Is there a complete gap above band 2 of a square lattice with plane group p4gm?

An atom in the infinite continuum has H = −∇² + V with

V = −3 cos x cos y − 0.6 (cos 2x + cos 2y) − 1.5 (sin 2x sin y − sin x sin 2y).

Lengths are in units of a/2π and energies of (2πħ/a)²/2m, for a square of side a. Reciprocal vectors G = (h, j) have integer entries, and |G|² = h² + j². Bound Δ = min E₃(k) − max E₂(k), over the whole Brillouin zone of the primitive cell.

Bounds are rounded outwards (lower ones down, upper ones up), and squared distances are rounded up. Percentages and bounds on Δ come from the printed numbers, unless marked “before rounding” or “by slope”.

Term by term V ≥ −(3×1 + 0.6×2 + 1.5×2) = −7.2, and subdividing the cell proves V ≥ v = −4.21. Treated as separate oscillators (uncertified), the wells give Δ ≈ 2.4.

well at (in units of π) | per primitive cell | V | curvatures κ | quanta √(2κ) | lowest level
(0, 0) | 2 | −4.20 | 5.40, 5.40 | 3.29, 3.29 | −0.91
(0.32, 0.68) | 4 | −0.92 | 0.445, 7.32 | 0.943, 3.83 | 1.47

Symmetry and time reversal leave 1/8 of the zone, a triangle with corners Γ = (0, 0), X = (1/2, 0) and M = (1/2, 1/2), where |k|² ≤ 1/2. Plane waves up to a cutoff give upper bounds. On the rest H(k) ≥ d(G) = (|G| − |k|max)² − 4.21. If every d exceeds 0.9, subtracting Σ V|G⟩⟨G|V/(d − 0.9) over them (Schur) gives a lower matrix, whose levels below 0.9 are lower bounds at every k. Where a coarse search puts the edges, the two matrices give:

G² up to | waves | least d | E₂ at Γ | E₃ at M
2 | 9 | (√4 − 0.707)² − 4.21 ≈ −2.5 | ≤ −0.79, no lower bound | ≤ 0.92, no lower bound
5 | 21 | (√8 − 0.707)² − 4.21 ≈ 0.3 | ≤ −1.22, no lower bound | ≤ 0.62, no lower bound
13 | 45 | (√16 − 0.707)² − 4.21 ≈ 6.6 | [−1.2809, −1.2750] | [0.516, 0.535]
29 | 97 | (√32 − 0.707)² − 4.21 ≈ 20.3 | [−1.27724, −1.27723] | [0.52752, 0.52756]

With 97 waves, the symmetry points and corners show that Δ ≤ 0.53 + 1.28 = 1.81:

k | levels for V = 0 | lower bands, roughly | E₂ | E₃
Γ | 0, 1 (×4) | −1.4 | [−1.28, −1.27] | [0.65, 0.66]
X | 1/4 (×2), 5/4 (×4) | −1.3 | [−1.34, −1.33] | [0.77, 0.78]
M | 1/2 (×4) | −1.3 | [−1.34, −1.33] | [0.52, 0.53]

In between, use that H(k) − |k|² is affine in k. Cut the domain into six cells and freeze the two lowest states of each centre. Their top Ritz value is at least E₂ and convex in k, so the corners prove E₂ ≤ −1.26:

corners | top Ritz value there
Γ, (1/8, 0), (1/8, 1/8) | −1.26, −1.27, −1.27
(1/8, 0), (1/4, 0), (1/8, 1/8) | −1.27, −1.28, −1.27
(1/8, 1/8), (1/4, 0), (1/4, 1/4) | −1.27, −1.27, −1.28
(1/4, 0), X, (1/4, 1/4) | −1.27, −1.29, −1.26
(1/4, 1/4), X, (1/2, 1/4) | −1.26, −1.29, −1.31
(1/4, 1/4), (1/2, 1/4), M | −1.27, −1.31, −1.29

For E₃, cut the domain afresh, and in each cell add to the lower matrix a large multiple of the projector on the centre's two lowest states. That has rank two, so the least eigenvalue μ is still at most E₃. For any point c, μ − |k − c|² is concave in k, so its least value at the corners bounds the whole cell. With rounded entries this gives E₃ ≥ 0.52:

corners | μ there | c | squared distance to c | least difference
Γ, X, (1/4, 1/4) | 0.57, 0.71, 0.56 | (0.13, 0.13) | 0.04, 0.16, 0.03 | 0.53
(1/4, 1/4), X, (1/2, 1/4) | 0.54, 0.76, 0.58 | (0.3, 0.25) | 0.01, 0.11, 0.04 | 0.53
(1/4, 1/4), (1/2, 1/4), (3/8, 3/8) | 0.57, 0.58, 0.53 | (3/8, 3/8) | 0.04, 0.04, 0 | 0.53
(3/8, 3/8), (1/2, 1/4), (1/2, 3/8) | 0.53, 0.59, 0.54 | (0.4, 0.38) | 0.01, 0.03, 0.02 | 0.52
(3/8, 3/8), (1/2, 3/8), (7/16, 7/16) | 0.54, 0.54, 0.53 | (7/16, 7/16) | 0.01, 0.01, 0 | 0.53
(7/16, 7/16), (1/2, 3/8), M | 0.53, 0.54, 0.52 | M | 0.01, 0.02, 0 | 0.52

Conversely, E₂ ≥ −1.277238 at Γ and E₃ ≤ 0.527558 at M, so Δ ≤ 1.804796. The slack is the distance to that, as a share of its size. Now bisect the worst cell repeatedly, each half keeping its parent's bound if that is better. Here the corner values and distances aren't rounded. For comparison, the last column uses only that √(E + 4.21) has slope at most 1 in k, with at least as many cells.

cells | max E₂ ≤ | min E₃ ≥ | Δ ≥ | slack | time | Δ ≥, by slope
1 + 1 | −1.11 | 0.32 | 1.43 | 21% | 11 ms | −0.99
6 + 6 | −1.263 | 0.523 | 1.786 | 1.0% | 89 ms | 0.50
24 + 24 | −1.27668 | 0.52752 | 1.80420 | 0.033% | 0.3 s | 1.22
100 + 24 | −1.277232 | 0.527528 | 1.804760 | 0.0020% | 0.6 s | 1.56

So 1.804760 ≤ Δ ≤ 1.804796, and the gap is complete. Before rounding, the cutoff's uncertainty in the two levels behind the upper bound makes up nearly all of this interval. Discarding the cells whose bounds rule them out puts the maximum within 0.0088 of Γ and the minimum within 0.016 of M, up to symmetry, so the gap is indirect. The oscillator estimate is about 1.3 times the gap.

The same proof at other depths gives:

V scaled by | max E₂ | min E₃ | Δ
0.25 | [0.51, 0.52] | [0.64, 0.65] | [0.12, 0.14]
0.5 | [−0.04, −0.03] | [0.68, 0.69] | [0.71, 0.73]
0.75 | [−0.64, −0.63] | [0.64, 0.65] | [1.27, 1.29]
1 | [−1.277238, −1.277232] | [0.527528, 0.527558] | [1.804760, 1.804796]